Charge transfer with four strictly correlated electrons on 8 sites of a honeycomb lattice

A finite lattice model has four electrons, at most one per site. Along two unit vectors at 60°, the sites are A (2,0), B (3,0), C (1,1), D (3,1), E (1,2), F (2,2), G (0,3), H (2,3):

   A B
  C   D
   E F
  G   H

The softened Coulomb pair energy 240/(r + 1) is rounded to w = 120, 88, 80, 66, 60 at squared distances r² = 1, 3, 4, 7, 9. For 0 ≤ x ≤ 0.9 the mean occupations are ρ = A 0.9 − x, B 0.3, C 0.7, D 0.4, E 0.1 + x, F 1 − x, G 0.6, H x. A plan is a mixture of configurations (lists of occupied sites) with these means, and V(x) is the least mean repulsion of any plan.

The pair energies are
    B   C   D   E   F   G   H
A 120 120  88  88  80  66  60
B      88 120  80  88  60  66
C          80 120  88  88  66
D              88 120  66  88
E                 120 120  88
F                      88 120
G                          80

Lower bounds. For a potential u on the sites, let c be the least of repulsion minus summed u over the 70 configurations. Averaging over a plan gives V(x) ≥ c + Σ u_i ρ_i(x), a line of slope u_E + u_H − u_A − u_F. Each u below is optimal at the stated x, and a configuration that attains c is in brackets.
1. At x = 0, u = (70, 40, 68, 46, 74, 86, 0, 4) has c = 576 − 270 = 306 (ABEF) and Σuρ = 234.4 − 78x, so V ≥ 540.4 − 78x.
2. At x = 0.9, u = (6, 0, 68, 22, 124, 92, 54, 30) has c = 562 − 276 = 286 (AEFG) and Σuρ = 198.6 + 56x, so V ≥ 484.6 + 56x.
3. Lines 1 and 2 cross at x ≈ 0.42, where u = (30, 0, 60, 28, 92, 84, 30, 24) has c = 530 − 204 = 326 (ACFG) and Σuρ = 191.4 + 2x, so V ≥ 517.4 + 2x.
4. Lines 1 and 3 cross at x ≈ 0.29, where u = (46, 16, 76, 46, 84, 88, 0, 4) has c = 576 − 256 = 320 (ACDF) and Σuρ = 214.2 − 46x, so V ≥ 534.2 − 46x.
5. Lines 2 and 3 cross at x ≈ 0.61, where u = (8, 0, 68, 22, 122, 90, 54, 30) has c = 562 − 274 = 288 (AEFG) and Σuρ = 198.2 + 54x, so V ≥ 486.2 + 54x.
6. Lines 1 and 4 cross at x ≈ 0.19, where u = (68, 38, 68, 46, 76, 88, 0, 4) has c = 576 − 270 = 306 (ABEF) and Σuρ = 234.2 − 76x, so V ≥ 540.2 − 76x.
7. Lines 3 and 4 cross at x = 0.35, where u = (30, 0, 60, 30, 92, 86, 8, 2) has c = 530 − 184 = 346 (ACFG) and Σuρ = 181 − 22x, so V ≥ 527 − 22x.

Upper bounds. At both ends, and wherever the highest line changes, a plan attains it:
x = 0: 0.3 ACDF + 0.3 ACFG + 0.1 ABEF + 0.1 ABFG + 0.1 ADFG + 0.1 BCFG costs 0.3·576 + 0.3·530 + 0.1·576 + 0.1·502 + 0.1·508 + 0.1·500 = 540.4.
Lines 1 and 6, x = 0.2/2 = 0.1: 0.3 ACFG + 0.2 ACDF + 0.2 BCFG + 0.1 ABEF + 0.1 ADEH + 0.1 ADFG costs 0.3·530 + 0.2·576 + 0.2·500 + 0.1·576 + 0.1·500 + 0.1·508 = 532.6.
Lines 6 and 4, x = 6/30 = 0.2: 0.3 ACFG + 0.3 BCFG + 0.2 ADEH + 0.1 ACDF + 0.1 ADEF costs 0.3·530 + 0.3·500 + 0.2·500 + 0.1·576 + 0.1·584 = 525.
Lines 4 and 7, x = 7.2/24 = 0.3: 0.3 ACFG + 0.3 ADEH + 0.2 BCFG + 0.1 BCEF + 0.1 CDFG costs 0.3·530 + 0.3·500 + 0.2·500 + 0.1·584 + 0.1·530 = 520.4.
Lines 7 and 3, x = 9.6/24 = 0.4: 0.3 BCFG + 0.2 ACFG + 0.2 ADEH + 0.2 CDEH + 0.1 AEFG costs 0.3·500 + 0.2·530 + 0.2·500 + 0.2·530 + 0.1·562 = 518.2.
Lines 3 and 5, x = 31.2/52 = 0.6: 0.4 CDEH + 0.3 BCFG + 0.2 AEGH + 0.1 AEFG costs 0.4·530 + 0.3·500 + 0.2·502 + 0.1·562 = 518.6.
Lines 5 and 2, x = 1.6/2 = 0.8: 0.4 CDEH + 0.2 BEGH + 0.2 CEGH + 0.1 AEFG + 0.1 BCFG costs 0.4·530 + 0.2·494 + 0.2·562 + 0.1·562 + 0.1·500 = 529.4.
x = 0.9: 0.4 CDEH + 0.3 BEGH + 0.2 CEGH + 0.1 CEFG costs 0.4·530 + 0.3·494 + 0.2·562 + 0.1·624 = 535.
Mixing neighbouring plans attains it in between, so V is exact throughout. Its greatest sag below its end-to-end chord is 19.8, and relative to that the largest gap was 52% with 2 lines, 15% with 3 and 6.1% with 4 to 6.

At a kink two potentials are optimal, so their difference stops a combination of counts n from fluctuating:
x | slope | in every optimal plan
0.1 | −78 → −76 | n(EF) − n(AB) = 0
0.2 | −76 → −46 | 4n(CE) − 11n(AB) = −7
0.3 | −46 → −22 | 12n(EG) + 7n(FH) = 19
0.4 | −22 → 2 | 11n(GH) − n(DF) = 10
0.6 | 2 → 54 | 12n(E) + 9n(G) + n(C) − 3n(B) − 6n(D) − 14n(A) = 7, and also n(AC) = 1
0.8 | 54 → 56 | n(EF) − n(A) = 1
For any bias b between 2 and 54, V(x) − bx is least at x = 0.6.